Density-matrix bounds for BCN as the C–N bond stretches, (6e, 6o)

The model geometry is linear, with these bond lengths in Å: B–C 1.58; C–N 1.16. From there C–N is set to r = 1, 1.16, 1.4, 1.7, 2, 2.3 and 2.9 Å, the pieces moving rigidly. At each point H is the Coulomb Hamiltonian of 6 electrons in the 6 natural orbitals of a ¹A₁ CASSCF/def2-SVP solution, with 6 inner orbitals (6 a₁) kept full. This finite model is defined by its integrals in double precision, and its lower bounds say nothing about the continuum.

Orbitals at 1.16 Å (C2v labels; main atomic weights):
1 (a₁): σ(C–N); N 2p 54%, C 2p 28%
2 (b₁), 3 (b₂): π(C–N); N 2p 50%, C 2p 47%
4 (b₁), 5 (b₂): π*(C–N); N 2p 49%, C 2p 47%
6 (a₁): σ*(C–N); C 2s 34%, N 2p 22%, N 2s 19%

E(r) is H's lowest singlet eigenvalue, in millihartree (mEh) from −116.771 hartree. The correlation energy will mean its depth below the restricted Hartree–Fock solution of H that is reached from Φ, the closed-shell determinant of these orbitals with most weight in that state. How do the lower bounds hold up along this path, and do MP2 or coupled cluster fall below them?

Energy bounds are rounded outwards (lower ones down, upper ones up), and MP2, CCSD and CCSD(T) energies towards E. The bounds' gaps, and the percentages that follow, come from the printed numbers.

⟨H⟩ is linear in the one- and two-electron density matrices (the moments), so its minimum under conditions that every state obeys is a lower bound, here certified in interval arithmetic. The minimizing moments are called the optimum. With annihilators a, occupations n = a†a and their total N, ⟨B†B⟩ ≥ 0 for any linear combination B of monomials aa (D), a†a† (Q) or a†a (G). For aaa (T1) or a†aa (T2), the three-electron terms cancel in ⟨B†B + BB†⟩ ≥ 0. The moments are spin-invariant, and obey the sum rules ⟨X(N − 6)⟩ = ⟨XS_z⟩ = 0 for X = 1 or a†a.

Full CI gives the trial state Ψ (¹A₁), which is numerically exact, so the gaps below are the lower bounds' own slack.
r | natural occupations | weight of Φ | correlation energy | E ≤
1 Å | 1.99 1.96 1.96 0.04 0.04 0.01 | 0.96 | 96.4 | −28.818
1.16 Å | 1.98 1.94 1.94 0.06 0.06 0.02 | 0.93 | 125 | −124.604
1.4 Å | 1.96 1.87 1.87 0.13 0.13 0.04 | 0.86 | 177 | −61.76
1.7 Å | 1.91 1.69 1.69 0.31 0.31 0.09 | 0.69 | 262 | 66.82
2 Å | 1.76 1.39 1.39 0.61 0.61 0.24 | 0.41 | 267 | 143.83
2.3 Å | 1.52 1.17 1.17 0.83 0.83 0.48 | 0.21 | 312 | 172.455
2.9 Å | 1.20 1.04 1.04 0.96 0.96 0.80 | 0.10 | 420 | 183.168

Lower bounds, with each gap as a share of the correlation energy:
r | DQ | DQG | DQG+T1 | DQG+T1+T2
1 Å | −434 (420%) | −31.38 (2.7%) | −30.682 (1.9%) | −29.220 (0.42%)
1.16 Å | −692 (454%) | −129.00 (3.5%) | −127.91 (2.6%) | −125.447 (0.67%)
1.4 Å | −940 (496%) | −70.97 (5.2%) | −68.28 (3.7%) | −63.84 (1.2%)
1.7 Å | −1216 (490%) | 51.51 (5.8%) | 57.39 (3.6%) | 62.71 (1.6%)
2 Å | −1445 (595%) | 128.85 (5.6%) | 136.95 (2.6%) | 140.74 (1.2%)
2.3 Å | −1629 (577%) | 162.34 (3.2%) | 169.94 (0.81%) | 171.590 (0.28%)
2.9 Å | −1880 (491%) | 181.07 (0.50%) | 183.099 (0.016%) | 183.138 (0.0071%)
mean seconds | 0.05 | 0.09 | 0.2 | 0.5

Next is the DQG optimum, uncertified. An eigenvalue is the least value of a condition's mean square over B with coefficients of norm 1 (– if above −10⁻⁵).
r | DQG gap | largest difference from Ψ's occupations | T1 eigenvalue | T2 eigenvalue | gap closed by T1
1 Å | 2.562 | 0.0029 | −0.0015 | −0.0021 | 27%
1.16 Å | 4.396 | 0.0067 | −0.0021 | −0.0033 | 25%
1.4 Å | 9.21 | 0.018 | −0.0049 | −0.0096 | 29%
1.7 Å | 15.31 | 0.020 | −0.023 | −0.038 | 38%
2 Å | 14.98 | 0.017 | −0.029 | −0.043 | 54%
2.3 Å | 10.115 | 0.059 | −0.060 | −0.070 | 75%
2.9 Å | 2.098 | 0.052 | −0.064 | −0.10 | 97%

At 1.16 Å, Ψ has the leading weights |222000⟩ 0.930, |211110⟩ 0.020, |202200⟩ 0.016 (digits are occupations of that point's natural orbitals, in order). The DQG optimum violates T1, for example on orbitals 1 [σ(C–N)], 4 [π*(C–N)] and 6 [σ*(C–N)]. Take B₁ = a₄↓a₄↑a₁↑ and B₂ = a₆↓a₆↑a₁↑ (braces are anticommutators).
rounded mean of | Ψ | DQG
{B₁†, B₁} = n₁↑n₄↑n₄↓ + (1−n₁↑)(1−n₄↑)(1−n₄↓) = 1 − n₁↑ − n₄↑ − n₄↓ + n₁↑n₄↑ + n₁↑n₄↓ + n₄↑n₄↓ | 0.02338 | 0.02572
{B₂†, B₂} = n₁↑n₆↑n₆↓ + (1−n₁↑)(1−n₆↑)(1−n₆↓) | 0.00049 | 0.00004
{B₁†, B₂} = [n₁↑ + (1−n₁↑)]a†₄↑a†₄↓a₆↓a₆↑ = a†₄↑a†₄↓a₆↓a₆↑ | 0.00233 | 0.00332
In the last column the cross term's size exceeds the Cauchy–Schwarz limit √(0.02572×0.00004) = 0.00101. For B = B₁ − 5B₂, ⟨B†B + BB†⟩ = 0.02572 + 25×0.00004 − 10×0.00332 = −0.00648, against 0.01233 in Ψ. Alone, this 2×2 block gives E ≥ −128.97, closing 0.7% of the gap.

That optimum also violates T2, for example on orbitals 1 [σ(C–N)], 3 [π(C–N)], 4, 5 [π*(C–N)] and 6 [σ*(C–N)]. Take B₁ = a†₄↓a₆↑a₁↑ and B₂ = a†₄↓a₅↑a₃↑.
rounded mean of | Ψ | DQG
{B₁†, B₁} = n₁↑(1−n₄↓)n₆↑ + (1−n₁↑)n₄↓(1−n₆↑) = n₄↓ − n₁↑n₄↓ + n₁↑n₆↑ − n₄↓n₆↑ | 0.00074 | 0.00017
{B₂†, B₂} = n₃↑(1−n₄↓)n₅↑ + (1−n₃↑)n₄↓(1−n₅↑) | 0.00097 | 0.00014
{B₁†, B₂} = [(1−n₄↓) + n₄↓]a†₁↑a†₆↑a₅↑a₃↑ = a†₁↑a†₆↑a₅↑a₃↑ | −0.00040 | −0.00050
In the last column the cross term's size exceeds the Cauchy–Schwarz limit √(0.00017×0.00014) = 0.00015. For B = B₁ + B₂, ⟨B†B + BB†⟩ = 0.00017 + 0.00014 − 2×0.00050 = −0.00069, against 0.00091 in Ψ. Alone, this 2×2 block gains next to nothing.

At 1.7 Å, where the DQG gap is largest in mEh, Ψ has the leading weights |222000⟩ 0.691, |202200⟩ 0.077, |220020⟩ 0.077. The DQG optimum violates T1, for example on orbitals 2, 3 [π(C–N)] and 4, 5 [π*(C–N)]. Take B₁ = a₅↑a₄↑a₃↓ and B₂ = a₄↓a₄↑a₂↑.
rounded mean of | Ψ | DQG
{B₁†, B₁} = n₃↓n₄↑n₅↑ + (1−n₃↓)(1−n₄↑)(1−n₅↑) = 1 − n₃↓ − n₄↑ − n₅↑ + n₃↓n₄↑ + n₃↓n₅↑ + n₄↑n₅↑ | 0.008 | 0.008
{B₂†, B₂} = n₂↑n₄↑n₄↓ + (1−n₂↑)(1−n₄↑)(1−n₄↓) | 0.002 | 0.000
{B₁†, B₂} = [n₄↑ + (1−n₄↑)]a†₃↓a†₅↑a₄↓a₂↑ = a†₃↓a†₅↑a₄↓a₂↑ | 0.000 | 0.016
In the last column B₂ has a mean square of about zero, which by Cauchy–Schwarz leaves no room for such a cross term. For B = B₁ − B₂, ⟨B†B + BB†⟩ = 0.008 + 0.000 − 2×0.016 = −0.024, against 0.010 in Ψ. Alone, this 2×2 block gives E ≥ 51.93, closing 2.7% of the gap.

That optimum also violates T2, for example on orbitals 2, 3 [π(C–N)] and 4, 5 [π*(C–N)]. Take B₁ = a†₅↓a₅↑a₄↑ and B₂ = a†₂↓a₅↑a₃↑.
rounded mean of | Ψ | DQG
{B₁†, B₁} = n₄↑n₅↑(1−n₅↓) + (1−n₄↑)(1−n₅↑)n₅↓ = n₅↓ + n₄↑n₅↑ − n₄↑n₅↓ − n₅↑n₅↓ | 0.012 | 0.010
{B₂†, B₂} = (1−n₂↓)n₃↑n₅↑ + n₂↓(1−n₃↑)(1−n₅↑) | 0.006 | 0.001
{B₁†, B₂} = [n₅↑ + (1−n₅↑)]a†₂↓a†₄↑a₅↓a₃↑ = a†₂↓a†₄↑a₅↓a₃↑ | 0.000 | 0.016
In the last column the cross term's size exceeds the Cauchy–Schwarz limit √(0.010×0.001) = 0.003. For B = B₁ − B₂, ⟨B†B + BB†⟩ = 0.010 + 0.001 − 2×0.016 = −0.021, against 0.018 in Ψ. Alone, this 2×2 block gives E ≥ 51.69, closing 1.2% of the gap.

At 2.9 Å, Ψ has the leading weights |211110⟩ 0.111, |222000⟩ 0.096, |202200⟩ 0.083. The DQG optimum violates T2, for example on orbitals 1 [σ(C–N)], 2 [π(C–N)], 4 [π*(C–N)] and 6 [σ*(C–N)]. Take B₁ = a†₆↓a₄↑a₁↓ and B₂ = a†₆↓a₆↑a₂↓.
rounded mean of | Ψ | DQG
{B₁†, B₁} = n₁↓n₄↑(1−n₆↓) + (1−n₁↓)(1−n₄↑)n₆↓ = n₆↓ + n₁↓n₄↑ − n₁↓n₆↓ − n₄↑n₆↓ | 0.389 | 0.484
{B₂†, B₂} = n₂↓n₆↑(1−n₆↓) + (1−n₂↓)(1−n₆↑)n₆↓ | 0.205 | 0.016
{B₁†, B₂} = [(1−n₆↓) + n₆↓]a†₁↓a†₄↑a₆↑a₂↓ = a†₁↓a†₄↑a₆↑a₂↓ | 0.214 | 0.176
In the last column the cross term's size exceeds the Cauchy–Schwarz limit √(0.484×0.016) = 0.088. For B = B₁ − 2B₂, ⟨B†B + BB†⟩ = 0.484 + 4×0.016 − 4×0.176 = −0.156, against 0.353 in Ψ. Alone, this 2×2 block, the better of two tried, gives E ≥ 181.305, closing 11% of the gap.

MP2, CCSD (iterated from the CISD amplitudes) and CCSD(T) are floating-point values for the same H, on the restricted Hartree–Fock solution that Φ relaxes to. A value below a lower bound is marked with the first rung that shows it. A – means that the method was not run, the reference being too poor, or did not converge. Unmarked values lie above E.
r | HOMO–LUMO gap (hartree) | MP2 | CCSD | CCSD(T)
1 Å | 1.00 | −22.4 | −28.11 | −28.17
1.16 Å | 0.79 | −121.6 | −122.93 | −123.02
1.4 Å | 0.58 | −73.3 < DQG | −57.0 | −57.1
1.7 Å | 0.41 | 16.4 < DQG | 75.1 | 74.9
2 Å | 0.41 | 355.9 | 157.7 | 76.0 < DQG
2.3 Å | 0.38 | 430.0 | – | –
2.9 Å | 0.18 | 452.1 | 361.1 | 359.2
MP2 is below this H's exact energy at 1.4 Å and 1.7 Å, at 1.7 Å by at least 62.71 − 16.4 = 46.31 mEh (18% of the correlation energy). CCSD(T) is below this H's exact energy at 2 Å, by at least 140.74 − 76.0 = 64.74 mEh (24% of the correlation energy).

One point's lower bound and another's upper bound enclose E(2.9 Å) − E(1.16 Å), which the trial energies put at 307.772.
conditions | at least | at most | width over that
DQG | 181.07 − (−124.604) = 305.674 | 183.168 − (−129.00) = 312.168 | 2.1%
DQG+T1 | 183.099 − (−124.604) = 307.703 | 183.168 − (−127.91) = 311.078 | 1.1%
DQG+T1+T2 | 183.138 − (−124.604) = 307.742 | 183.168 − (−125.447) = 308.615 | 0.28%
DQG proves that 1.16 Å is the lowest of these points in this orbital space, whereas DQ cannot rule out 1 Å, 1.4 Å, 1.7 Å, 2 Å, 2.3 Å or 2.9 Å.